Beyond T2 with three-electron density matrices: HGeAl with Al–Ge at 3.3 Å, (6e, 7o)

The model geometry is Cs, with these bond lengths in Å: Al–Ge 2.30; Ge–H 1.69. Angle: H–Ge–Al 55°. From there Al–Ge is set to 3.3 Å, the pieces moving rigidly. H is the Coulomb Hamiltonian of 6 electrons in the 7 natural orbitals of a ¹A′ CASSCF/cc-pVDZ solution, with 20 inner orbitals (15 a′, 5 a″) kept full. This finite model is defined by its integrals in double precision, and its lower bounds say nothing about the continuum.

Orbitals (Cs labels; main atomic weights):
1 (a′): on Ge; Ge 4s 72%, Ge 4p 18%
2 (a′): σ(Al–Ge); Al 3s 66%, Ge 4p 25%
3 (a′): nonbonding; Ge 4p 36%, Al 3p 35%
4 (a′): σ*(Al–Ge); Al 3p 57%, Ge 4p 37%
5 (a″): Al 3pπ
6 (a″): Ge 4pπ
7 (a′): Al 3p

The determinant Φ with occupations |2220000⟩ lies at −2317.7324 hartree. E is H's lowest singlet eigenvalue, in millihartree (mEh) from there, and −E will be called the correlation energy. How much of the gap that the two-electron conditions leave do the four three-electron conditions close, and which of them matter?

Energy bounds are rounded outwards (lower ones down, upper ones up). The gaps and percentages that follow come from the printed numbers.

⟨H⟩ is linear in the one- and two-electron density matrices (the moments), so its minimum under conditions that every state obeys is a lower bound, here certified in interval arithmetic. The minimizing moments are called the optimum. With annihilators a, occupations n = a†a and their total N, ⟨B†B⟩ ≥ 0 for any linear combination B of monomials aa (D), a†a† (Q) or a†a (G). For aaa (T1) or a†aa (T2), the three-electron terms cancel in ⟨B†B + BB†⟩ ≥ 0. The moments are spin-invariant, and obey the sum rules ⟨X(N − 6)⟩ = ⟨XS_z⟩ = 0 for X = 1 or a†a.

Full CI (260 ¹A′ functions) gives a state Ψ with the leading weights |2220000⟩ 0.871, |2202000⟩ 0.026, |0220020⟩ 0.014, |2112000⟩ 0.012, |2110200⟩ 0.011, |2110002⟩ 0.0089. Ψ proves E ≤ −64.7211 and is numerically exact, so a lower bound's gap to that is its own slack. With two-electron moments alone:
conditions | E ≥ | gap | gap over −E | seconds
DQG | −71.18 | 6.4589 | 10% | 0.1
DQG+T1 | −67.18 | 2.4589 | 3.8% | 0.3
DQG+T1+T2 | −64.7654 | 0.0443 | 0.068% | 2.3

T1 and T2 each ask only that a sum of two squares be positive. With three-electron moments as further unknowns, each square can be held positive alone: ⟨B†B⟩ ≥ 0 for B of type aaa (D3) and a†a†a† (Q3), which add up to T1, and a†aa (E3) and a†a†a (F3), which add up to T2. The sum rules, now also with X = a†a†aa, tie the 20 electron triples to the 15 pairs. The unknowns grow from 365 to 3,903, and the new conditions are matrices of these sizes, by spatial symmetry.
operators | a′ | a″
D3, Q3, spin 1/2 | 60 | 52
D3, Q3, spin 3/2 | 15 | 20
E3, F3, spin 1/2 | 185 | 158
E3, F3, spin 3/2 | 75 | 72

Each line below adds some of them to DQG+T1+T2. An eigenvalue is the least value of a condition's mean square over B with coefficients of norm 1, and the last column has those below −10⁻⁵ of the conditions left out, at the optimum found. That optimum is uncertified. Its three-electron moments do not enter ⟨H⟩ and need not be unique, so one violated inequality can sometimes be mended at no cost, even where the whole condition cannot.
added | E ≥ | gap over −E | share of the DQG+T1+T2 gap closed | seconds | eigenvalues
D3 and Q3 | −64.7644 | 0.067% | 2.3% | 97 | E3 −0.0020, F3 −0.0020
E3 | −64.7416 | 0.032% | 54% | 71 | D3 −0.00002, Q3 −0.00017, F3 −0.00026
F3 | −64.7474 | 0.041% | 41% | 71 | D3 −0.0018, E3 −0.0024
E3 and F3 | −64.7255 | 0.0068% | 90% | 66 | –
all four | −64.7249 | 0.0059% | 91% | 72 | –

With D3 and Q3, the optimum violates E3, for example on orbitals 4 [σ*(Al–Ge)] and 6 [Ge 4pπ]. For B = a†₄↓a₆↑a₄↑, B†B = n₄↑(1−n₄↓)n₆↑ = n₄↑n₆↑ − n₄↑n₄↓n₆↑ has the mean 0.0001 in Ψ, but −0.0003 in that optimum. T2 lets this pass, because the optimum's ⟨BB†⟩ is about 0.0028, which makes up for it. Imposing this inequality alone gains next to nothing.

With F3, the optimum violates E3, for example on orbitals 2 [σ(Al–Ge)], 3 [nonbonding], 4 [σ*(Al–Ge)], 5 [Al 3pπ] and 6 [Ge 4pπ]. Take B₁ = a†₆↓a₅↑a₂↑, B₂ = a†₆↓a₅↑a₃↑ and B₃ = a†₅↓a₆↑a₄↑.
rounded mean of | Ψ | optimum
B₁†B₁ = n₂↑n₅↑(1−n₆↓) = n₂↑n₅↑ − n₂↑n₅↑n₆↓ | 0.01460 | 0.01468
B₂†B₂ = n₃↑n₅↑(1−n₆↓) | 0.01034 | 0.01038
B₃†B₃ = n₄↑(1−n₅↓)n₆↑ | 0.00130 | 0.00126
B₁†B₂ = n₅↑(1−n₆↓)a†₂↑a₃↑ | −0.01199 | −0.01202
B₁†B₃ = a†₂↑a†₅↑a₆↓a†₅↓a₆↑a₄↑ = −a†₂↑a†₅↑a†₅↓a₆↓a₆↑a₄↑ | −0.00008 | 0.00068
B₂†B₃ = a†₃↑a†₅↑a₆↓a†₅↓a₆↑a₄↑ = −a†₃↑a†₅↑a†₅↓a₆↓a₆↑a₄↑ | 0.00009 | 0.00111
For B = B₁ + B₂ − B₃, the last column gives ⟨B†B⟩ = 0.01468 + 0.01038 + 0.00126 − 2×0.01202 − 2×0.00068 − 2×0.00111 = −0.00130, against 0.00224 in Ψ. T2 lets this pass, because the optimum's ⟨BB†⟩ is about 0.030, which makes up for it. Imposing this 3×3 block alone gains next to nothing.

The optima can be compared with Ψ. In this selection, n with no arrow counts both spins, and S is an orbital's spin.
rounded mean of | Ψ | all four | DQG+T1+T2 | DQG
n₁ | 1.953 | 1.953 | 1.953 | 1.943
n₂ | 1.916 | 1.916 | 1.916 | 1.898
n₃ | 1.862 | 1.862 | 1.861 | 1.833
n₄ | 0.113 | 0.113 | 0.113 | 0.131
n₅ | 0.056 | 0.056 | 0.056 | 0.075
n₆ | 0.051 | 0.051 | 0.051 | 0.059
n₇ | 0.049 | 0.049 | 0.049 | 0.062
a†₄↑a†₄↓a₃↓a₃↑ | −0.160 | −0.160 | −0.159 | −0.168
a†₆↑a†₆↓a₁↓a₁↑ | −0.124 | −0.124 | −0.124 | −0.131
a†₅↑a†₅↓a₃↓a₃↑ | −0.092 | −0.092 | −0.093 | −0.113
S₂·S₃ | −0.029 | −0.029 | −0.029 | −0.017
S₁·S₂ | −0.004 | −0.004 | −0.004 | −0.003

So −64.7249 ≤ E ≤ −64.7211. The three-electron conditions divide the gap by about 0.0443/0.0038 = 12, for 31 times the run time.